Bounds from concavity in the Hubbard model on a chain with triangles, four-rings and four sites per cell at n = 3/2

Spin-½ electrons move on an infinite one-dimensional lattice with sites A, B, C and D in each cell. Each cell's bonds, with the far end's cell offset in brackets, are of four types:
  α: A–B
  β: A–C, A–D, B–C, B–D
  γ: C–D
  δ: A–A(1), B–B(1)
Coordination numbers are 5 for A and B, and 3 for C and D.

  H = −Σ_bonds t T_ij + Σ_sites U d_i,

with T_ij = Σ_σ (c†_iσ c_jσ + h.c.), n_i = n_i↑ + n_i↓ and d_i = n_i↑ n_i↓. Here t = 1 and U = 8. There are n = 3/2 electrons per site, or 6 per cell, and e is the ground-state energy per site. What do energy bounds at other values of U prove about w = ⟨∂H/∂U⟩ per site, in any ground state at U = 8?

Bounds on e and w are rounded outwards (lower ones down, upper ones up), and a tiny safety margin can shift even round values. Gaps come from the printed numbers.

Here w = 0.5⟨d_i on A and B⟩ + 0.5⟨d_i on C and D⟩, averaged over equivalent terms. The ground state at U = 8 is a trial state at any other U, so e(U) ≤ e(8) + (U − 8)w. A lower bound at a larger U therefore limits w from below, and one at a smaller U from above.

Lower bounds come from Anderson's argument. In a symmetry-averaged state equivalent terms have equal means, so one cell of H − μ Σ n_i has the same mean as any cluster operator h with the same total coefficient for each type of term. That mean is at least the lowest level of h over all particle numbers, or the sum of these if several clusters share h. The equivalent sites are A ~ B and C ~ D. The coefficients are optimized on the sites A0 B0 C0 D0 (I) and A0 C0 D0 A1 (II), and then on A0 B0 C0 D0 A1 B1 C1 D1, in 3 s a point. Sites are named by position, so B1 is site B of cell 1. Upper bounds are from matrix-product states of bond dimension up to 56. The gap between the two is given relative to the energy that the upper bound gains over uncorrelated sites, filled at random so as to minimize just the on-site terms.

At U = 8, with sites numbered from 1 as listed, the coefficients on four sites, at μ = 9, round to
  h on I = −T_12 − 4(T_13 + T_14 + T_23 + T_24)/4 − T_34 + 0.57(d_1 + d_2)/2 + 2.37(d_3 + d_4)/2 − 2.57(n_1 + n_2)/2 − 4.37(n_3 + n_4)/2.
  h on II = −2 T_14 + 7.62 d_1 + 7.81 d_4 + 13.63(d_2 + d_3)/2 − 7.62 n_1 − 7.81 n_4 − 13.63(n_2 + n_3)/2.
With 0, 1, 2, … electrons the lowest levels are about 0.00, −4.79, −9.36, −10.23, −10.73, −10.940, −10.940, −10.940, −10.940 on I; 0.00, −9.72, −17.13, −23.94, −30.76, −31.060, −31.060, −31.060, −29.06 on II. The proved minima give e ≥ [−10.9401 − 31.0601 + 9 × 6]/4 ≥ 2.999.

At U = 16, the coefficients on four sites, at μ = 17, round to
  h on I = −T_12 − 4(T_13 + T_14 + T_23 + T_24)/4 − T_34 + 5.58(d_1 + d_2)/2 + 5.6(d_3 + d_4)/2 − 7.58(n_1 + n_2)/2 − 7.6(n_3 + n_4)/2.
  h on II = −2 T_14 + 13.21 d_1 + 13.21 d_4 + 26.4(d_2 + d_3)/2 − 13.21 n_1 − 13.21 n_4 − 26.4(n_2 + n_3)/2.
The levels are about 0.00, −6.80, −13.04, −15.33, −17.68, −19.180, −19.180, −19.180, −19.180 on I; 0.00, −15.21, −28.41, −41.61, −53.94, −54.820, −54.820, −54.820, −52.82 on II. The proved minima give e ≥ [−19.1801 − 54.8201 + 17 × 6]/4 ≥ 6.999.

The table's other lower bounds, including all those on 8 sites, come from separate certificates that are not shown. Unless stated otherwise, what follows uses the better lower bound in each row.
U | lower bound, 4 sites | lower bound, 8 sites | upper bound | uncorrelated sites | gap
0 | −1.501 | −1.310 | – | – | –
2 | −0.275 | −0.148 | – | – | –
4 | 0.897 | 0.965 | 1.200 | 2.000 | 29%
6 | 1.999 | 2.044 | – | – | –
8 | 2.999 | 3.092 | 3.227 | 4.000 | 17%
12 | 4.999 | 5.095 | – | – | –
16 | 6.999 | 7.095 | 7.248 | 8.000 | 20%
24 | 10.999 | 11.095 | – | – | –
32 | 14.999 | 15.095 | – | – | –

The chords from U = 8 are:
  to 0: w ≤ (3.227 + 1.310)/8 ≤ 0.568
  to 2: w ≤ (3.227 + 0.148)/6 ≤ 0.563
  to 4: w ≤ (3.227 − 0.965)/4 ≤ 0.566
  to 6: w ≤ (3.227 − 2.044)/2 ≤ 0.592
  to 12: w ≥ (5.095 − 3.227)/4 ≥ 0.467
  to 16: w ≥ (7.095 − 3.227)/8 ≥ 0.483
  to 24: w ≥ (11.095 − 3.227)/16 ≥ 0.491
  to 32: w ≥ (15.095 − 3.227)/24 ≥ 0.494
So 0.494 ≤ w ≤ 0.563, from U = 32 and 2. The trial state has 0.503 (uncertified). With four sites the range is 0.490 to 0.583. The short chord to 12 is not the best, and over so small a step the gap 0.135 amounts to 0.034 in w.

At U = 4 the best chords go to 32 and 0: w ≥ (15.095 − 1.200)/28 ≥ 0.496 and w ≤ (1.200 + 1.310)/4 ≤ 0.628, against 0.513 in the trial state.
At U = 16 the best chords go to 32 and 8: w ≥ (15.095 − 7.248)/16 ≥ 0.490 and w ≤ (7.248 − 3.092)/8 ≤ 0.520, against 0.500 in the trial state.
These two ranges overlap, so they do not prove that w changes at all. Concavity also fills in the table: e(10) is at least the average of 3.092 and 5.095, so at least 4.093, and at most 3.227 + 2 × (0.563) ≤ 4.353.